The bottom of a frustrated band on an infinite decorated chain of four sites per cell

The operator cᵢ† puts a particle on site i. H is the sum of h over all shifts of the site numbers by multiples of 4. Enclose the lowest one-particle energy E₀ for
  (a) h = (c₁†c₂ − 2c₁†c₃ + c₁†c₅ + 2c₂†c₄ − 2c₂†c₅ − 2c₃†c₄ + c₃†c₅ − 2c₃†c₇ + h.c.) − c₁†c₁ − c₂†c₂ + c₃†c₃ + c₄†c₄
  (b) h = (2c₁†c₂ − c₁†c₃ + 2c₁†c₅ + 2c₂†c₄ + 2c₂†c₅ − c₃†c₄ + 2c₃†c₅ − c₃†c₇ + h.c.) − c₃†c₃ − c₄†c₄
  (c) h = (−c₁†c₂ + c₁†c₃ + c₁†c₅ + c₂†c₄ + c₂†c₅ + c₃†c₄ + c₃†c₅ − c₃†c₇ + h.c.) + c₁†c₁ + 2c₂†c₂ + c₃†c₃ + 2c₄†c₄
  (d) h = (−c₁†c₂ − 2c₁†c₃ − c₁†c₅ − c₂†c₄ − c₂†c₅ − c₃†c₄ + 2c₃†c₅ − c₃†c₇ + h.c.) − c₁†c₁ − c₂†c₂ − c₃†c₃ − c₄†c₄

Bounds, including intermediate ones, are rounded outwards (lower ones down, upper ones up). Percentages come from the rounded numbers as printed.

(a) For amplitudes that gain a phase z = exp(ik) per cell, H becomes
  [−1 + z + z⁻¹, 1 − 2z⁻¹, −2 + z⁻¹, 0]
  [1 − 2z, −1, 0, 2]
  [−2 + z, 0, 1 − 2z − 2z⁻¹, −2]
  [0, 2, −2, 1]
Making every hopping negative can only lower E₀, as replacing ψ by |ψ| shows. The least ratio Hψ/ψ of any positive ψ is then a lower bound (Barta). With all hoppings negative and z = 1, (8, 5, 7, 3) goes to (−60, −35, −51, −21), so E₀ ≥ −15/2 = −7.5.

With the true signs, and x = cos k in [−1, 1], the leading minors of H + 6.1 are
  2x + 5.1 ≥ 3.1, least at x = −1
  14.2x + 21.01 ≥ 6.81, least at x = −1
  −56.8x² + 37.18x + 123.671 ≥ 29.691, least at x = −1
  −371.28x² + 255.978x + 637.1841 ≥ 9.9261, least at x = −1
The last is never negative and the others are positive, so by Sylvester's criterion E₀ ≥ −6.1. But det(H + 6) = −360x² + 258x + 573 is −45 at x = −1, so a level lies below −6.

Hence −6.1 ≤ E₀ ≤ −6, a gap of 1.7% of the upper bound's depth below the spectrum's mean (at 0). Numerically (uncertified) E₀ ≈ −6.0825, so the upper bound has 83% of the slack.

(b) Now H(z) is
  [2z + 2z⁻¹, 2 + 2z⁻¹, −1 + 2z⁻¹, 0]
  [2 + 2z, 0, 0, 2]
  [−1 + 2z, 0, −1 − z − z⁻¹, −1]
  [0, 2, −1, −1]
With all hoppings negative and z = 1, (8, 5, 5, 3) goes to (−67, −38, −42, −18), so E₀ ≥ −42/5 = −8.4.

With the true signs, the leading minors of H + 5.5 are
  4x + 5.5 ≥ 1.5, least at x = −1
  14x + 22.25 ≥ 8.25, least at x = −1
  −28x² + 40.5x + 72.625 ≥ 4.125, least at x = −1
  −94x² + 132.25x + 233.5625 ≥ 7.3125, least at x = −1
So E₀ ≥ −5.5. But det(H + 5.4) = −87.68x² + 123.328x + 202.6576 is −8.3504 at x = −1, so a level lies below −5.4.

Hence −5.5 ≤ E₀ ≤ −5.4, a gap of 2.0% of the upper bound's depth below the spectrum's mean (at −1/2). Numerically E₀ ≈ −5.4549, so the upper bound has 55% of the slack.

(c) Now H(z) is
  [1 + z + z⁻¹, −1 + z⁻¹, 1 + z⁻¹, 0]
  [−1 + z, 2, 0, 1]
  [1 + z, 0, 1 − z − z⁻¹, 1]
  [0, 1, 1, 2]
With all hoppings negative and z = 1, (7, 3, 6, 2) goes to (−25, −10, −22, −5), so E₀ ≥ −11/3 ≥ −3.67.

With the true signs, the leading minors of H + 2.1 are
  2x + 3.1 ≥ 1.1, least at x = −1
  10.2x + 10.71 ≥ 0.51, least at x = −1
  −20.4x² + 2x + 25.001 ≥ 2.601, least at x = −1
  −79.64x² + 84.1841 ≥ 4.5441, least at x = −1
So E₀ ≥ −2.1. But det(H + 2) = −76x² + 71 is −5 at x = −1, so a level lies below −2.

Hence −2.1 ≤ E₀ ≤ −2, a gap of 2.9% of the upper bound's depth below the spectrum's mean (at 3/2). Numerically E₀ ≈ −2.0541, so the upper bound has 54% of the slack.

(d) Now H(z) is
  [−1 − z − z⁻¹, −1 − z⁻¹, −2 + 2z⁻¹, 0]
  [−1 − z, −1, 0, −1]
  [−2 + 2z, 0, −1 − z − z⁻¹, −1]
  [0, −1, −1, −1]
With all hoppings negative and z = 1, (9, 3, 9, 2) goes to (−69, −23, −65, −14), so E₀ ≥ −23/3 ≥ −7.67.

With the true signs, the leading minors of H + 4.7 are
  −2x + 3.7 ≥ 1.7, least at x = 1
  −9.4x + 11.69 ≥ 2.29, least at x = 1
  18.8x² − 28.56x + 13.653 ≥ 2.8062, least at x ≈ 0.760
  65.56x² − 89.472x + 33.1361 ≥ 2.6097, least at x ≈ 0.682
So E₀ ≥ −4.7. But det(H + 4.6) = 62.24x² − 78.864x + 22.4416 is −2.4704 at x = 0.6, so a level lies below −4.6.

Hence −4.7 ≤ E₀ ≤ −4.6, a gap of 2.8% of the upper bound's depth below the spectrum's mean (at −1). Numerically E₀ ≈ −4.6508, so the upper bound has 51% of the slack.